Casimir inequalities for the spin-(½, 1, ½) Heisenberg three-leg triangular strip

Each cell n ∈ ℤ has spins aₙ, bₙ and cₙ of lengths ½, 1 and ½ (ħ = 1), and

H = Σₙ [4 (aₙ·aₙ₊₁ + bₙ·bₙ₊₁ + cₙ·cₙ₊₁) − aₙ·bₙ − bₙ·cₙ − bₙ·aₙ₊₁ − cₙ·bₙ₊₁].

Bound the ground-state energy per cell, e, in exact rationals by adding angular momenta.

Bounds and percentage ranges are rounded outwards (lower ends down, upper ends up). The gap and percentages come from the printed bounds.

Averaged over n, let x = ⟨aₙ·aₙ₊₁ + cₙ·cₙ₊₁⟩/2, y = ⟨bₙ·bₙ₊₁⟩ and z = ⟨aₙ·bₙ + bₙ·cₙ + bₙ·aₙ₊₁ + cₙ·bₙ₊₁⟩/4, so that e = 8x + 4y − 4z. A block here is two groups of spins, with one coupling inside each and one between them. The pairs in a group of total length A add up to [A(A + 1) − Σs(s + 1)]/2, and groups of lengths A ≥ B have a scalar product in [−B(A + 1), AB]. A block's lowest level, averaged over its images under the lattice's symmetries, is a linear inequality on the means, and a linear program combines these.

Single bonds give x ≥ −3/4, y ≥ −2 and z ≤ 1/2, so e ≥ −6 − 8 − 2 = −16.

Blocks of three spins:
- a₂·(a₁ + a₃) ≥ −½×(1 + 1), so x ≥ −1/2 (the last optimum had −3/4).
- With a₁ + a₂ of length 0 or 1, −b₁·(a₁ + a₂) + a₁·a₂ is at least 0 − 3/4 = −3/4 or −1 + 1/4 = −3/4, so x − 2z ≥ −3/4 (was −7/4).
- b₂·(b₁ + b₃) ≥ −1×(2 + 1), so y ≥ −3/2 (was −2).
Then e = 6x + 2(x − 2z) + 4y ≥ −3 − 3/2 − 6 = −21/2 = −10.5. An optimal point is x = −1/2, y = −3/2, z = 1/8. Such blocks of four, five or six gain nothing in x, y and z alone.

Bring in the uncoupled p = ⟨aₙ·bₙ₊₁ + bₙ·cₙ₊₁ + bₙ·aₙ₊₂ + cₙ·bₙ₊₂⟩/4, q = ⟨aₙ·aₙ₊₂ + cₙ·cₙ₊₂⟩/2 and r = ⟨bₙ·bₙ₊₂⟩, which must cancel in the end:
- With a₁ + a₂ + a₃ and b₁ + b₂ of lengths (½, 0), (½, 1), (½, 2), (3/2, 0), (3/2, 1) or (3/2, 2), −2 (b₁ + b₂)·(a₁ + a₂ + a₃) + 2 (a₁·a₂ + a₁·a₃ + a₂·a₃) + b₁·b₂ is at least −7/2, −7/2, −5/2, −1/2, −5/2 or −7/2, so 4x + y − 8z − 4p + 2q ≥ −7/2.
- With b₁ + b₃ of length 0, 1 or 2, 2 b₂·(b₁ + b₃) + b₁·b₃ is at least 0 − 2 = −2, −4 − 1 = −5 or −6 + 1 = −5, so 4y + r ≥ −5.
- With c₁ + b₃ of length ½ or 3/2, −3 b₁·(c₁ + b₃) + 2 c₁·b₃ is at least −3/2 − 2 = −7/2 or −9/2 + 1 = −7/2, so −3z + 2p − 3r ≥ −7/2.
- a₁·a₃ ≤ ½×½, so q ≤ 1/4.
Then e = (162/25)x + (4/25)(4x + y − 8z − 4p + 2q) + (22/25)(x − 2z) + (24/25)(4y + r) + (8/25)(−3z + 2p − 3r) − (8/25)q ≥ −81/25 − 14/25 − 33/50 − 24/5 − 28/25 − 2/25 = −523/50 = −10.46. An optimal point is x = −1/2, y = −149/100, z = 1/8, p = −49/400, q = 1/4, r = 24/25.

All two-group blocks of up to six among seven consecutive spins (ordered a₁, b₁, c₁, a₂, …), with 9 unknowns, stay at −523/50. The uncoupled p, q and r were picked with hindsight, by trying subsets of the means in this program's certificate.

From above, take products of blocks in which two groups at full length are coupled to their least total spin. The projection theorem gives the moments, and a bond between blocks has their product. Periods of 1, 2 and 3 cells were searched.
- Single spins, repeated every two cells: point a₁, b₁, c₁ up and a₂, b₂, c₂ down. Then x = −1/4, y = −1 and z = (4×1/2 − 4×1/2)/8 = 0, so e ≤ −6.
- Pairs, repeated every two cells: couple a₁ with a₂ to a singlet, so that ⟨a₁·a₂⟩ = −3/4; likewise c₁ with c₂; point b₁ up and b₂ down. Then x = (−2×3/4 + 2×0)/4 = −3/8, y = −1 and z = 0, so e ≤ −7.
- Up to four spins: nothing lower was found.

Numerically, weighted clusters of 10 spins certify e ≥ −10.022 (0.5 s for the best cluster tried), and a matrix-product state of bond dimension 32 certifies e ≤ −9.111 (2 s). The gap between the rational bounds −523/50 and −7 is 3.46, about 38% of |e| ≈ 9.111. By the numerical bounds, the rational lower bound's own error is 12 to 39% of that gap.

The matrix-product state has x = −0.4335, y = −1.3938, z = 0.0171, p = −0.0343, q = 0.1615 and r = 0.7284 (uncertified). Its excess over −523/50, which includes its own error, is the sum of each inequality's slack times its multiplier:

inequality | slack | multiplier | product
x ≥ −1/2 | 0.0665 | 162/25 | 0.4309
4x + y − 8z − 4p + 2q ≥ −7/2 | 0.6956 | 4/25 | 0.1113
x − 2z ≥ −3/4 | 0.2823 | 22/25 | 0.2484
4y + r ≥ −5 | 0.1532 | 24/25 | 0.1471
−3z + 2p − 3r ≥ −7/2 | 1.1949 | 8/25 | 0.3824
q ≤ 1/4 | 0.0885 | 8/25 | 0.0283

These products, from the rounded means, add up to 1.3484.

With coupling J on the z bonds, e = 8x + 4y + 4Jz. Keep to coupled pairs. Other blocks then matter too:
- With b₁ + b₂ of length 0, 1 or 2, −4 c₁·(b₁ + b₂) + b₁·b₂ is at least 0 − 2 = −2, −2 − 1 = −3 or −4 + 1 = −3, so y − 8z ≥ −3.
- With b₁ + b₂ of length 0, 1 or 2, −2 c₁·(b₁ + b₂) + b₁·b₂ is at least 0 − 2 = −2, −1 − 1 = −2 or −2 + 1 = −1, so y − 4z ≥ −2.

J | optimal x, y, z | e ≥
−16 to −12 | 1/4, 1, 1/2 | 6 + 2J
−12 to −8 | −1/4, −1, 1/4 | −6 + J
−8 to 0 | −1/2, −3/2, 1/8 | −10 + (1/2)J